Eight s and d bosons between the U(5), O(6) and SU(3) limits: the lowest L = 2 level

In the interacting boson model of a nucleus, eight bosons occupy one s and five d states. With n_d the number of d bosons, d̃_m = (−1)^m d_(−m) and T_k = [d† × d̃] coupled to rank k,
H = 15 n_d − Q·Q − n_d², Q = d†s + s†d̃ − 0.8 (√7/2) T₂,
in units of the quadrupole strength. Bound E, the lowest energy with angular momentum L = 2.

After allowing for any numerical error, bounds are rounded outwards (lower ones down, upper ones up), and gaps come from the printed numbers. In the pair matrices, diagonal elements are rounded down, and the others away from zero.

Q = 0.2 Q′ + 0.8 Q″ mixes generators of O(6) and SU(3), so Q·Q = 0.2 Q′·Q′ + 0.8 Q″·Q″ − 0.28 T₂·T₂. In the labels σ of O(6) and τ of O(5), Q′·Q′ = σ(σ + 4) − τ(τ + 3), while Q″·Q″ = C/2 − 3L(L + 1)/8 with the SU(3) Casimir C = λ² + μ² + λμ + 3λ + 3μ, and T₂·T₂ = [4n_d(n_d + 5) − 4τ(τ + 3) + L(L + 1)]/14. So at L = 2, H = f − 0.2 σ(σ + 4) − 0.4 C, with f = 15.4 n_d − 0.92 n_d² + 0.12 τ(τ + 3) + 1.92, and E is at least the sum of the parts' minima. This L allows τ = 1, 2, 4, 5, 7, … with n_d = τ, τ + 2, …, and f is least at n_d = 1, τ = 1. With σ ≤ 8 and C ≤ 16·19 (at λ = 16, μ = 0), E ≥ 16.88 − 19.2 − 121.6 ≥ −123.92. The first two parts both conserve τ, and together are tridiagonal in n_d, since σ(σ + 4) = 8·12 − P†P with P = d̃·d̃ − s². At τ = 1 the diagonal is (6.08, 27.92, 45.6, 59.12) and the off-diagonal −0.2·(√588, √720, √396), with no eigenvalue below 5.01. Next, τ = 2 has none below 15.97, τ = 4 none below 34.58 and τ = 5 none below 42.20, nor do the remaining τ. So E ≥ 5.01 − 121.6 ≥ −116.59.

H is also a sum over 28 pairs, once one-body terms are shared among 7 partners. On the pair states (s², d²) of spin 0, (sd, d²) of spin 2 and d² of spin 4, the pair Hamiltonian, rounded so that its lowest eigenvalues can only fall, is [−1.4286, −4.4722; −4.4722, −0.8458], [−1.0172, 2.9934; 2.9934, 1.8742] and 0.7542, with lowest eigenvalues ≥ −5.6189, −2.8958 and 0.7542. So E ≥ 28·(−5.6189) ≥ −157.33. Fixing ⟨L·L⟩ = 6 gives −106.90. That optimum is no state, since its unrounded moments give ⟨|d†s − s†d̃|²⟩ ≈ −56 and ⟨T₃·T₃⟩ ≈ −8.8.

Squares of one-body operators can't be negative, so they can be subtracted from H first, as can any multiple of L·L − 6, which vanishes in this sector. The best choice, rounded, is O₁†·O₁ + 0.408 (L·L − 6), with O₁ = −0.39 d†s + 0.65 s†d̃ + 0.13 (√7/2) T₂. The pair matrices become [−1.5585, −3.3385; −3.3385, 3.2499], [−2.0273, 2.9301; 2.9301, 3.5937] and −3.2678, with lowest eigenvalues ≥ −3.2684, −3.2769 and −3.2678. So E ≥ 28·(−3.2769) ≥ −91.76. Unrounded, the bound is −91.63. Reoptimized, it falls to −97.20 without the squares of rank 2, while any other one kind can be left out to these digits.

The lowest L = 2 states of the three symmetry limits, and diagonalization (95 states), give upper bounds. The relaxations' moments are uncertified.
source | bound on E | ⟨n_d⟩ | ⟨n_d²⟩ | ⟨Q·Q⟩
U(5) vibrator | ≤ −37.11 | 1.00 | 1.00 | 51.12
O(6) γ-soft rotor | ≤ −64.02 | 3.33 | 13.25 | 100.77
SU(3) rotor | ≤ −83.46 | 5.04 | 27.40 | 131.73
diagonalization | ≤ −88.19 | 3.95 | 18.04 | 129.45
with squares (30 ms) | ≥ −91.63 | 3.75 | 18.93 | 128.93
pairs and L·L (30 ms) | ≥ −106.90 | 3.23 | 25.82 | 129.49
So −91.63 ≤ E ≤ −88.19, with the lower bound from the unrounded squares, which aren't printed. Relative to the quadrupole energy 129.45, the gaps are 28% for the separate Casimirs, 22% for the tridiagonal bound, 14% for pairs with ⟨L·L⟩ fixed and 2.7% with squares.

Two lower bounds and the upper bound, for even L up to 8:
L | tridiagonal | with squares | E ≤
0 | −130.53 | −94.07 | −91.42
2 | −116.59 | −91.63 | −88.19
4 | −101.15 | −85.90 | −81.09
6 | −84.25 | −76.86 | −70.56
8 | −65.90 | −64.49 | −57.01
E(2) − E(0) lies between −0.21 and 5.88, so these bounds don't order the two.